Barta bounds for the 1sσ level of OH⁸⁺ at R = 0.3

An electron in ℝ³ has H = −½Δ − 8/r_A − 1/r_B in atomic units, with A and B fixed 0.3 apart. With ξ = (r_A+r_B)/0.3 and η = (r_B−r_A)/0.3, 1sσ is f(ξ)g(η), where f has no node and g has no node. We enclose its energy E without any integral.

Bounds are rounded outwards (lower ones down, upper ones up). Gaps come from the printed bounds.

The atomic ψ = exp(−8r_A) has Hψ/ψ = −32 − 1/r_B, which has no floor. With both cusps, exp(−8r_A − r_B) has Hψ/ψ = −65/2 − 8cos θ, where AB subtends θ at the electron, so −81/2 ≤ E ≤ −49/2.

For E = −(200/9)p², 2r_Ar_B(H−E) acts on fg as the sum of
X = −(ξ²−1)∂² − 2ξ∂ + p²(ξ²−1) − 2.7ξ and Y = −(1−η²)∂² + 2η∂ + p²(1−η²) − 2.1η.
X's lowest eigenvalue α and Y's lowest β grow with p and cancel at 1sσ, so α + β ≥ 0 at some p proves E ≥ −(200/9)p². By Barta's inequality they lie within the ranges of Xf/f and Yg/g for positive trial functions.

From below, take p = 1.275, t = (ξ−1)/(ξ+1) in [0,1), and f = (ξ+1)^(0.06) e^(−1.275ξ). Then Xf/f has the term (2.55×1.06 − 2.7)ξ ≥ 0.003, and the rest is −0.213 − 0.004t, which runs from −0.213 at t = 0 to −0.217 at 1. Adding the ξ term's 0.003, α ≥ −0.22.
Put g = exp(∫v dη) with v = 1.06 + 0.13η. Then Yg/g = 1.626 − 2.1η − 1.626η² − (1−η²)(1.254 + 0.276η + 0.017η²) + 2η(1.06 + 0.13η)
= 0.372 − 0.256η − 0.129η² + 0.276η³ + 0.017η⁴,
whose turning and end values are 0.240 at η = −1, 0.437 at −0.43, 0.228 at 0.71 and 0.280 at 1. So β ≥ 0.22, α + β ≥ 0, and E ≥ −(200/9)(1.275)² ≥ −36.13. Here and below, coefficients are shown rounded, but each step and value uses the exact ones.

From above, take p = 1.257, and f = (ξ+1)^(0.073) e^(−1.257ξ)h(t). Then Xf/f has the term (2.514×1.073 − 2.7)ξ ≤ −0.002478, and the rest is −0.2565 − 0.0053t − [t(1−t)²h″ + (1 − 6.882t + 0.854t²)h′]/h. Put h = exp(∫v dt) with v = 0.001. That makes the rest
−0.2575 + 0.0016t − 0.0009t² − (1×10⁻⁶)t³,
whose turning and end values are −0.2575 at t = 0, −0.2568 at 0.91 and −0.2568 at 1. Adding the ξ term's −0.002478, α ≤ −0.259.
Put g = exp(∫v dη) with v = 1.137 + 0.041η. Then Yg/g = 1.5800 − 2.1η − 1.5800η² − (1−η²)(1.3338 + 0.0932η + 0.0017η²) + 2η(1.137 + 0.041η)
= 0.2463 + 0.0808η − 0.1660η² + 0.0932η³ + 0.0017η⁴,
whose turning and end values are −0.0920 at η = −1, 0.2582 at 0.34, 0.2531 at 0.82 and 0.2560 at 1. So β ≤ 0.259, α + β ≤ 0, and E ≤ −(200/9)(1.257)² ≤ −35.11.

At p = 1.275, β's floor 0.22 becomes −1.84 without the coefficient 1.06 and −0.02 without the coefficient 0.13. Without (ξ+1)^(0.06), Xf/f would fall like −0.15ξ and give no bound.

Tuning p and the polynomials in the two exponents, of the listed degrees in t and η, gives these bounds on E. It starts from a fit to the finite-difference results below. The slack is how far the floors lie under α and β at the true p.
degrees | lower | upper | gap/(−E) | slack under α, β | time
0, 0 | −116 | −11 | 298% | 0.004, 2 | 2 ms
0, 1 | −40.6 | −34.8 | 16% | 0.004, 0.3 | 20 ms
1, 2 | −35.84 | −35.15 | 2.0% | 8×10⁻⁵, 0.04 | 60 ms
1, 3 | −35.39 | −35.25 | 0.40% | 8×10⁻⁵, 0.007 | 50 ms
2, 4 | −35.302 | −35.280 | 0.062% | 2×10⁻⁶, 0.0009 | 50 ms
3, 6 | −35.28964 | −35.28950 | 0.00040% | <10⁻⁶, 4×10⁻⁶ | 70 ms
4, 8 | −35.289597 | −35.289569 | 7.9×10⁻⁵% | <10⁻⁶, <10⁻⁶ | 90 ms

Finite differences, uncertified, give E ≈ −35.2896 and α = −β ≈ −0.2517. At degree 2, the best Yg/g touches its floor at −1.00 (weight 0.13) and 0.71 (weight 0.87), the weights being the Lagrange multipliers of the search for the highest floor. As a distribution these have ⟨η⟩ = 0.49 and ⟨η²⟩ = 0.57, against the true 0.58 and 0.49.